The Jordan–Wigner solution of an XY model with three-spin terms on an open chain of five sites

Each site has a spin ½ with Pauli matrices X, Y, Z, and a string is a product of these. Enclose the lowest eigenvalue E₀ of
  (a) H = −2X₁X₂ + X₂X₃ + X₃X₄ − 2X₄X₅ + 2Y₁Y₂ − 3Y₂Y₃ − 3Y₃Y₄ + 2Y₄Y₅ + X₁Z₂X₃ + 2X₂Z₃X₄ + X₃Z₄X₅
  (b) H = −2X₁X₂ − 2X₂X₃ − 2X₃X₄ − 2X₄X₅ − Y₁Y₂ − Y₂Y₃ − Y₃Y₄ − Y₄Y₅ + X₁Z₂X₃ + X₂Z₃X₄ + X₃Z₄X₅
  (c) H = −X₁X₂ + X₂X₃ + X₃X₄ − X₄X₅ − Y₁Y₂ + Y₂Y₃ + Y₃Y₄ − Y₄Y₅ − X₁Z₂X₃ + 2X₂Z₃X₄ − X₃Z₄X₅
  (d) H = −3X₁X₂ − 3X₂X₃ − 3X₃X₄ − 3X₄X₅ − Y₁Y₂ + 2Y₂Y₃ − 2Y₃Y₄ − 2Y₄Y₅ − 3X₁Z₂X₃ − 3X₂Z₃X₄ − 3X₃Z₄X₅

Bounds, including intermediate ones, are rounded outwards (lower ones down, upper ones up). Percentages come from the rounded numbers as printed.

(a) Let aⱼ = Z₁⋯Zⱼ₋₁Xⱼ and bⱼ = Z₁⋯Zⱼ₋₁Yⱼ, which all anticommute and square to 1. Then X₁X₂ = ia₂b₁, X₂X₃ = ia₃b₂, X₃X₄ = ia₄b₃, X₄X₅ = ia₅b₄, Y₁Y₂ = ia₁b₂, Y₂Y₃ = ia₂b₃, Y₃Y₄ = ia₃b₄, Y₄Y₅ = ia₄b₅, X₁Z₂X₃ = ia₃b₁, X₂Z₃X₄ = ia₄b₂, X₃Z₄X₅ = ia₅b₃. So H = Σ Mⱼₖ iaⱼbₖ. Rotating the a's and the b's separately makes M diagonal, so the levels are Σ ±ε over its singular values ε.

Here M = [[0, 2, 0, 0, 0], [−2, 0, −3, 0, 0], [1, 1, 0, −3, 0], [0, 2, 1, 0, 2], [0, 0, 1, −2, 0]] and MMᵀ = [[4, 0, 2, 4, 0], [0, 13, −2, −3, −3], [2, −2, 11, 2, 6], [4, −3, 2, 9, 1], [0, −3, 6, 1, 5]], with characteristic polynomial x⁵ − 42x⁴ + 593x³ − 3256x² + 5520x − 2304 = (x² − 21x + 36)(x³ − 21x² + 116x − 64). Its roots x = ε² give
  0.78 < ε < 0.79, where x³ − 21x² + 116x − 64 goes from about −0.97 to 0.46
  3.08 < ε < 3.09, where it goes from about 0.29 to −0.45
  3.29 < ε < 3.3, where it goes from about −0.62 to 0.27
  ε² = 21/2 − 3√33/2, so 1.372 < ε < 1.373
  ε² = 21/2 + 3√33/2, so 4.372 < ε < 4.373
The lowest level is at least −0.79 − 1.373 − 3.09 − 3.3 − 4.373 = −12.926 and at most −12.894.

So −12.926 ≤ E₀ ≤ −12.894, and the gap 2ε to the next level is at least 1.56. The term-by-term bound, −20, is 55% deeper than this lower bound.

(b) Here M = [[0, −1, 0, 0, 0], [−2, 0, −1, 0, 0], [1, −2, 0, −1, 0], [0, 1, −2, 0, −1], [0, 0, 1, −2, 0]] and MMᵀ = [[1, 0, 2, −1, 0], [0, 5, −2, 2, −1], [2, −2, 6, −2, 2], [−1, 2, −2, 6, −2], [0, −1, 2, −2, 5]], with characteristic polynomial x⁵ − 23x⁴ + 177x³ − 568x² + 660x − 16 = (x − 4)(x⁴ − 19x³ + 101x² − 164x + 4). Its roots x = ε² give
  ε² = 4, so ε = 2
  0.15 < ε < 0.16, where x⁴ − 19x³ + 101x² − 164x + 4 goes from about 0.36 to −0.13
  1.83 < ε < 1.84, where it goes from about −0.32 to 0.51
  2.05 < ε < 2.06, where it goes from about 0.28 to −0.80
  3.37 < ε < 3.38, where it goes from about −27 to 17
The lowest level is at least −0.16 − 1.84 − 2 − 2.06 − 3.38 = −9.44 and at most −9.400.

So −9.440 ≤ E₀ ≤ −9.400, and the gap 2ε to the next level is at least 0.3. The term-by-term bound, −15, is 59% deeper than this lower bound.

(c) Here M = [[0, −1, 0, 0, 0], [−1, 0, 1, 0, 0], [−1, 1, 0, 1, 0], [0, 2, 1, 0, −1], [0, 0, −1, −1, 0]] and MMᵀ = [[1, 0, −1, −2, 0], [0, 2, 1, 1, −1], [−1, 1, 3, 2, −1], [−2, 1, 2, 6, −1], [0, −1, −1, −1, 2]], with characteristic polynomial x⁵ − 14x⁴ + 57x³ − 88x² + 48x − 4 = (x − 1)(x⁴ − 13x³ + 44x² − 44x + 4). Its roots x = ε² give
  ε² = 1, so ε = 1
  0.31 < ε < 0.32, where x⁴ − 13x³ + 44x² − 44x + 4 goes from about 0.17 to −0.058
  1.27 < ε < 1.28, where it goes from about −0.28 to 0.053
  1.7 < ε < 1.71, where it goes from about 0.30 to −0.36
  2.89 < ε < 2.9, where it goes from about −2.1 to 16
The lowest level is at least −0.32 − 1 − 1.28 − 1.71 − 2.9 = −7.21 and at most −7.170.

So −7.210 ≤ E₀ ≤ −7.170, and the gap 2ε to the next level is at least 0.62. The term-by-term bound, −12, is 66% deeper than this lower bound.

(d) Here M = [[0, −1, 0, 0, 0], [−3, 0, 2, 0, 0], [−3, −3, 0, −2, 0], [0, −3, −3, 0, −2], [0, 0, −3, −3, 0]] and MMᵀ = [[1, 0, 3, 3, 0], [0, 13, 9, −6, −6], [3, 9, 22, 9, 6], [3, −6, 9, 22, 9], [0, −6, 6, 9, 18]], with characteristic polynomial x⁵ − 76x⁴ + 1788x³ − 13369x² + 17407x = x(x⁴ − 76x³ + 1788x² − 13369x + 17407). Its roots x = ε² give
  ε² = 0, so ε = 0
  1.27 < ε < 1.28, where x⁴ − 76x³ + 1788x² − 13369x + 17407 goes from about 183 to −24
  3.3 < ε < 3.31, where it goes from about −226 to 18
  5.09 < ε < 5.1, where it goes from about 88 to −341
  6.12 < ε < 6.13, where it goes from about −329 to 1030
The lowest level is at least −1.28 − 3.31 − 5.1 − 6.13 = −15.82 and at most −15.780.

So −15.820 ≤ E₀ ≤ −15.780, and a zero mode makes it degenerate. The term-by-term bound, −28, is 77% deeper than this lower bound.